A moment hierarchy for spins 3/2 on a dodecagonal bipyramid

All 14 sites have spin s = 3/2. H = Σ J Sᵢ·Sⱼ over 36 bonds:
J = 1 on the path 1–2–…–13, 1–12, 1–13, 1–14, 2–13, 2–14, 3–13, 3–14, 4–13, 4–14, 5–13, 5–14, 6–13, 6–14, 7–13, 7–14, 8–13, 8–14, 9–13, 9–14, 10–13, 10–14, 11–13, 11–14, 12–14
It has 2.7×10⁸ states and 48 site symmetries. Enclose its ground-state energy E₀.

Bounds are rounded outwards (lower ones down, upper ones up). Gaps and percentages come from the printed bounds.

Luttinger–Tisza. As a matrix, J + diag(μ) ⪰ 0 for μ = 2 on {1…12} and 6 on {13,14}. Then H + ½Σ μSᵢ² is a sum of squares, and E₀ ≥ −½Σ μ s(s+1) = −½(12×2×3.75 + 2×6×3.75) ≥ −67.500. With s² instead, unentangled states have ⟨H⟩ ≥ −40.500.

Or split H into solvable pieces and their symmetry images, and add up the minima. S(A) sums the spins on the sites A:
  0.25 S(1,2,13)² ≥ 0.25×(1/2)×(3/2) = 0.1875 [24 images]
Pairs in several pieces get their full J: 2×0.5 = 1 on 1–2, 1–13 (and pairs equivalent by symmetry). Subtract the squares' s(s+1) terms, 18×3.75 = 67.5. So E₀ ≥ 24×0.1875 − 67.5 = −63. Luttinger–Tisza's optimum would make 0.25 S(1,2,13)² ≈ 0.00, below its minimum.

From above, couple spins of sizes a and b to c (a ⊗ b → c), step by step. In a coupled state Sᵢ acts as gᵢS(A) (projection theorem), with g = 1 at first. Joining A to B adds the energy K times the product S(A)·S(B), where K = Σ J gᵢgⱼ over the bonds between them:
  Align S(1,3,5,7,9,11) to 9: g = 1/6.
  Align S(2,4,6,8,10,12) to 9: g = 1/6.
  Align S(13,14) to 3: g = 1/2.
  S(1,3,5,7,9,11) with S(2,4,6,8,10,12), 9 ⊗ 9 → 9: product (90 − 90 − 90)/2 = −45, K = 12×1×(1/6)×(1/6) = 1/3, energy −15; g scales by 1/2 and 1/2.
  S(1…12) with S(13,14), 9 ⊗ 3 → 6: product (42 − 90 − 12)/2 = −30, K = 24×1×(1/12)×(1/2) = 1, energy −30.
So E₀ ≤ −15 − 30 = −45, with S = 6.

Matrix-product states of spin 5 keeping 10, 30, 100 and 300 multiplets (9 s) certify E₀ ≤ −46.061, −47.193, −47.348 and −47.351. From below, minimize ⟨H⟩ over moments that obey ⟨O†O⟩ ≥ 0 for O in a growing span of operators, and two commutator conditions that any ground state meets. Quadratics are Sᵢ·Sⱼ, Sᵢ×Sⱼ and the symmetric traceless tensors SᵢᵃSⱼᵇ (also with i = j). Gaps are relative to the best trial energy, −47.351:
  the identity and the 14 spins, which is Luttinger–Tisza with the best μ (8 moments, <0.1 s): E₀ ≥ −67.500, gap 43%
  + quadratics on the 36 bonds (77 moments, 0.1 s): E₀ ≥ −51.382, gap 8.5%
  + quadratics on all 91 pairs (186 moments, 0.3 s): E₀ ≥ −48.312, gap 2.0%
  + ⟨[H, Sᵢ·Sⱼ×Sₖ]⟩ = 0 (186 moments, 0.2 s): E₀ ≥ −48.295, gap 2.0%
  + ⟨[O†, [H, O]]⟩ ≥ 0 (186 moments, 0.7 s): E₀ ≥ −48.145, gap 1.7%
  + Sᵢ(Sⱼ·Sₖ) and Sᵢ·Sⱼ×Sₖ on connected sites (1414 moments, 8 s): E₀ ≥ −47.523, gap 0.36%
So −3.3945 ≤ E₀/14 ≤ −3.3822. Entanglement gains at least −40.5 + 47.351 = 6.851, and the enclosure's width, 0.172, is 2.5% of that.

The quadratics gain 19.188 in reaching −48.312. That bound falls to −51.103 (15% of the gain lost) without Sᵢ·Sⱼ, falls to −61.594 (69% of the gain lost) without Sᵢ×Sⱼ and barely changes without the tensors.

Uncertified mean ⟨Sᵢ·Sⱼ⟩ in the last relaxation (trial state in brackets), for 90 of the 91 pairs:
  distance 1: −1.81 (−1.70) on 12 pairs like 1–2, −1.08 (−1.12) on 24 pairs like 1–13
  distance 2: 2.04 (2.06) on 12 pairs like 1–3, −1.08 (−1.05) on 12 pairs like 1–4, 1.79 (1.85) on 12 pairs like 1–5, −0.96 (−0.94) on 12 pairs like 1–6, 1.74 (1.80) on 6 pairs like 1–7
The pieces' gap of 33% arises as the trial state's unrounded correlations give 0.25 S(1,2,13)² ≈ 0.84 against 0.1875.

With ⟨H⟩ at most the trial energy, quadratics and commutators certify that in any ground state ⟨Sᵢ·Sⱼ⟩, averaged over the 24 pairs like 1–13, is in [−1.37, −0.83], out of [−3.75, 2.25]. Likewise 9.8 ≤ S(S+1) ≤ 54.9, so the total spin is between 3 and 6.